Counting the bound states of the well e^(−r) − e^(−3r/2)

In the continuum in three dimensions, H = −∇² + V(r) (ħ = 1, mass ½), with V(r) = −200(e^(−r) − e^(−3r/2)). For E = 0, −7 and −15, limit the number N(ℓ) of levels below E with angular momentum ℓ, and the total Σ(2ℓ + 1)N(ℓ).

Limits and their constants are rounded outwards to the digits shown (lower ones down, upper ones up), before being turned into whole counts. The tables' limits and the percentages come from the printed numbers.

In t = ln r, N(ℓ) counts the levels of −d²/dt² − q below −λ², where λ = ℓ + ½ and q = r²(E − V). At E = 0, q = 200r²(e^(−r) − e^(−1.5r)), which peaks at r ≈ 2.5. As q ≤ 73.21 ≤ 9.5², only ℓ ≤ 8 can count (Hardy). Each nodal interval needs its own share of ∫q₊^p dt, where q₊ = max(q, 0) (Bargmann for p = 1, otherwise Glaser–Martin–Grosse–Thirring):
∫q₊ dt = 1000/9 ≈ 111.11, times 1/2, gives N ≤ 55.56/λ
∫q₊² dt = 153224/27 ≈ 5675.0, times 3/16, gives N ≤ 1065/λ³
∫q₊⁴ dt ≈ 2.1362×10⁷, times 945/8192, gives N ≤ 2465000/λ⁷
Solvable wells in t, with y ∝ r^b, give both limits. Pöschl and Teller's c + Ay/(1 + y)² has ⌈(√(A + b²/4) − 2√(λ² − c))/b − ½⌉ levels. A negative count means none. Interval arithmetic proves:
(a) Aimed at ℓ = 6, y = (r/2.4)^(3/2) allows q ≥ −89.3 + 640y/(1 + y)², so N ≥ ⌈16.372 − 4√(λ² + 89.3)/3⌉.
(b) Aimed at ℓ = 0, y = (r/2.1)^(5/2) allows q ≥ −4.88 + 272y/(1 + y)², so N ≥ ⌈6.115 − 4√(λ² + 4.88)/5⌉.
(c) Aimed at ℓ = 6, y = (r/2.4)³ allows q ≤ 13.98 + 256y/(1 + y)², so N ≤ ⌈4.857 − 2√(λ² − 13.98)/3⌉ for λ² > 13.98.
(d) Aimed at ℓ = 0, y = (r/2.3)^(5/2) allows q ≤ 320y/(1 + y)², so N ≤ ⌈6.673 − 4λ/5⌉.
The table has the three integral limits that depend on λ, which are to be rounded down, and the lettered ones, which are to be rounded up. Then come the range that all the limits prove, and the true N from a validated node count.
ℓ | p=1 | p=2 | p=4 | (a) | (b) | (c) | (d) | proved | N
0 | 111.2 | 8520 | 316000000 | 3.75 | 4.30 | none | 6.28 | 5–7 | 6
1 | 37.1 | 316 | 145000 | 3.61 | 3.97 | none | 5.48 | 4–6 | 5
2 | 22.3 | 68.2 | 4040 | 3.33 | 3.44 | none | 4.68 | 4–5 | 5
3 | 15.9 | 24.9 | 384 | 2.93 | 2.80 | none | 3.88 | 3–4 | 4
4 | 12.4 | 11.7 | 65.97 | 2.41 | 2.10 | 3.19 | 3.08 | 3–4 | 3
5 | 10.2 | 6.41 | 16.2 | 1.79 | 1.37 | 2.17 | 2.28 | 2–3 | 2
6 | 8.55 | 3.88 | 5.03 | 1.07 | 0.62 | 1.32 | 1.48 | 2 | 2
7 | 7.41 | 2.53 | 1.85 | 0.28 | −0.14 | 0.53 | 0.68 | 1 | 1
8 | 6.54 | 1.74 | 0.77 | −0.58 | −0.92 | −0.23 | −0.12 | 0 | 0
The total, 164, is bracketed by 5 + 12 + 20 + 21 + 27 + 22 + 26 + 15 = 148 and 7 + 18 + 25 + 28 + 36 + 33 + 26 + 15 = 188. For ℓ ≤ 8, Bargmann alone allows 966, and all the integrals 656. Numerically, as λ rises from ½, N drops at λ ≈ 1.096, 2.680, 4.112, 5.454, 6.735 and 7.969. These have Σλ ≈ 28.046 and Σλ³ ≈ 1063.9, which are 50% and 99.9% of their Lieb–Thirring limits, 55.56 and 1065.

At E = −7, q = r²(−7 + 200e^(−r) − 200e^(−1.5r)), which peaks at r ≈ 1.9 and vanishes at 0.0771 and 3.12. As q ≤ 41 ≤ 6.5², only ℓ ≤ 5 can count. The integrals are about 45.347, 1319.7 and 1575900, so N ≤ 22.68/λ, 247.5/λ³ and 181800/λ⁷.
Morse's c + A(2y − y²) has ⌈(√A − √(λ² − c))/|b| − ½⌉ levels.
(a) Aimed at ℓ = 4, y = (r/1.9)^(5/4) allows q ≥ −20.5 + 60(2y − y²), so N ≥ ⌈5.696 − 4√(λ² + 20.5)/5⌉.
(b) Aimed at ℓ = 0, y = (r/2)² allows q ≥ −0.58 + 40(2y − y²), so N ≥ ⌈2.662 − √(λ² + 0.58)/2⌉.
(c) Aimed at ℓ = 4, y = (r/1.7)⁴ allows q ≤ 7.86 + 156y/(1 + y)², so N ≤ ⌈2.663 − √(λ² − 7.86)/2⌉ for λ² > 7.86.
(d) Aimed at ℓ = 0, y = (r/1.6)³ allows q ≤ 0.07 + 188y/(1 + y)², so N ≤ ⌈4.098 − 2√(λ² − 0.07)/3⌉.
ℓ | p=1 | p=2 | p=4 | (a) | (b) | (c) | (d) | proved | N
0 | 45.4 | 1980 | 23300000 | 2.05 | 2.20 | none | 3.82 | 3–4 | 3
1 | 15.2 | 73.4 | 10700 | 1.88 | 1.82 | none | 3.12 | 2–4 | 3
2 | 9.08 | 15.9 | 298 | 1.55 | 1.35 | none | 2.45 | 2–3 | 2
3 | 6.48 | 5.78 | 28.3 | 1.11 | 0.87 | 1.62 | 1.78 | 2 | 2
4 | 5.04 | 2.72 | 4.87 | 0.58 | 0.38 | 0.91 | 1.11 | 1 | 1
5 | 4.13 | 1.49 | 1.20 | −0.01 | −0.12 | 0.30 | 0.44 | 0–1 | 1
The total, 56, is bracketed by 3 + 6 + 10 + 14 + 9 = 42 and 4 + 12 + 15 + 14 + 9 + 11 = 65.

At E = −15, q = 5r²(−3 + 40e^(−r) − 40e^(−1.5r)), which peaks at r ≈ 1.4 and vanishes at 0.190 and 2.18. As q ≤ 19.33 ≤ 4.5², only ℓ ≤ 3 can count. The integrals are about 18.0784, 248.80 and 65913, so N ≤ 9.040/λ, 46.65/λ³ and 7604/λ⁷.
(a) Aimed at ℓ = 2, y = (r/1.4)^(5/4) allows q ≥ −16.16 + 34(2y − y²), so N ≥ ⌈4.164 − 4√(λ² + 16.16)/5⌉.
(b) Aimed at ℓ = 0, y = (r/1.5)² allows q ≥ −1.28 + 20(2y − y²), so N ≥ ⌈1.736 − √(λ² + 1.28)/2⌉.
(c) Aimed at ℓ = 2, y = (r/1.3)⁴ allows q ≤ 1.36 + 84y/(1 + y)², so N ≤ ⌈1.846 − √(λ² − 1.36)/2⌉ for λ² > 1.36.
(d) Aimed at ℓ = 0, y = (r/1.2)⁴ allows q ≤ 0.19 + 108y/(1 + y)², so N ≤ ⌈2.146 − √(λ² − 0.19)/2⌉.
ℓ | p=1 | p=2 | p=4 | (a) | (b) | (c) | (d) | proved | N
0 | 18.1 | 374 | 974000 | 0.92 | 1.11 | none | 2.03 | 2–3 | 2
1 | 6.03 | 13.9 | 446 | 0.73 | 0.79 | 1.38 | 1.43 | 1–2 | 1
2 | 3.62 | 2.99 | 12.5 | 0.37 | 0.36 | 0.75 | 0.92 | 1 | 1
3 | 2.59 | 1.09 | 1.19 | −0.11 | −0.11 | 0.20 | 0.41 | 0–1 | 0
The total, 10, is bracketed by 2 + 3 + 5 = 10 and 3 + 6 + 5 + 7 = 21.